Proving the ground-state spin of a tetrahedron of two-orbital ions with five electrons as the crystal field varies

The cluster has eight orbitals and five electrons, with model parameters in eV:
- ions A, C and D: orbitals a and b at ε = 0; U = 2.5, J = 0.5
- ion B: orbitals a and b at ε = 0; U = 2.5, J = 0.5
Each atom has Σ εᵢnᵢ + U Σ nᵢ↑nᵢ↓, plus Kanamori's (U − 5J/2)nᵢnⱼ − 2J Sᵢ·Sⱼ + J(c†ᵢ↑c†ᵢ↓cⱼ↓cⱼ↑ + h.c.) for each pair of its orbitals. The hopping −t Σσ (c†ᵢσ cⱼσ + h.c.) has t = 1 for A(a)–B(a), B(a)–C(a), C(a)–D(a), A(a)–D(a), A(a)–C(a) and B(a)–D(a).

Let H(λ) be this Hamiltonian with λ eV added to the levels of A(b), B(b), C(b) and D(b). E(S) is the finite model's lowest energy with five electrons and total spin S. Which spin is lowest at each point of 1 ≤ λ ≤ 2?

Lower bounds are rounded down (after a tiny safety margin that can shift even round values), intervals where the spin is proved are rounded inwards, and those that contain a crossing outwards. Percentages come from the printed intervals.

Values on a grid prove nothing in between, but each E is a minimum of functions linear in λ, and so is concave. It therefore lies above the chord through any two lower bounds, between their points, and below the straight line ⟨H(λ)⟩ of any one trial state, whose slope is that state's occupation of the raised orbitals. The lower bounds below come from verified Cholesky factorizations (the numbers of multiplets are 1008 for S = 1/2 and 504 for S = 3/2; 1.4 s in all), and the lines from the lowest state at each point, rounded upwards.

λ | E(1/2) ≥ | line above E(1/2) | E(3/2) ≥ | line above E(3/2) | other spins ≥
1 | −0.8457 | −2.8495 + 2.004λ | −0.7965 | −3.797 + 3.0006λ | 1.9999
1.08 | −0.6947 | −1.7844 + 1.0092λ | −0.6144 | −1.7057 + 1.0106λ | 2.0799
1.2 | −0.5737 | −1.7836 + 1.0084λ | −0.5486 | −0.5716 + 0.0193λ | 2.1999
1.24 | −0.5333 | −1.7833 + 1.0082λ | −0.5479 | −0.5709 + 0.0187λ | 2.2399
2 | −0.1428 | −0.1902 + 0.0238λ | −0.5369 | −0.559 + 0.0111λ | 2.9999

The lines above E(3/2) from λ = 1.24 and 2 meet at λ ≈ 1.5658, at a height of −0.5416. The nearest rival chord, under E(1/2), is at −0.3659 there and clears both ends too, so S = 3/2 on that whole interval. Between λ = 1.2 and 1.24, the chord under E(3/2) minus the line −1.7836 + 1.0084λ above E(1/2) goes from 0.02492 to −0.014716, which gives S = 1/2 from 1.2 up to 1.22514. Between λ = 1.24 and 1.2, the chord under E(1/2) minus the line −0.5709 + 0.0187λ above E(3/2) goes from 0.014412 to −0.02524, which gives S = 3/2 from 1.24 down to 1.22547. The points were chosen one at a time, each near the middle of a long stretch that was still open. Using every interval's chords and the lines from its two ends, they decide this much:

point added | proved | share of the range left open
1 and 2 | S = 1/2 on (1, 1.02); S = 3/2 on (1.44, 2) | 42%
1.2 | S = 1/2 on (1, 1.064) and (1.093, 1.225); S = 3/2 on (1.249, 2) | 5.3%
1.08 | S = 1/2 on (1, 1.225); S = 3/2 on (1.249, 2) | 2.4%
1.24 | S = 1/2 on (1, 1.22514); S = 3/2 on (1.22547, 2) | 0.033%

The doublet and the quartet cross somewhere in 1.22514 ≤ λ ≤ 1.22547. At λ = 1.24 their lines' slopes are 1.0082 and 0.0187, so raising λ favours the quartet.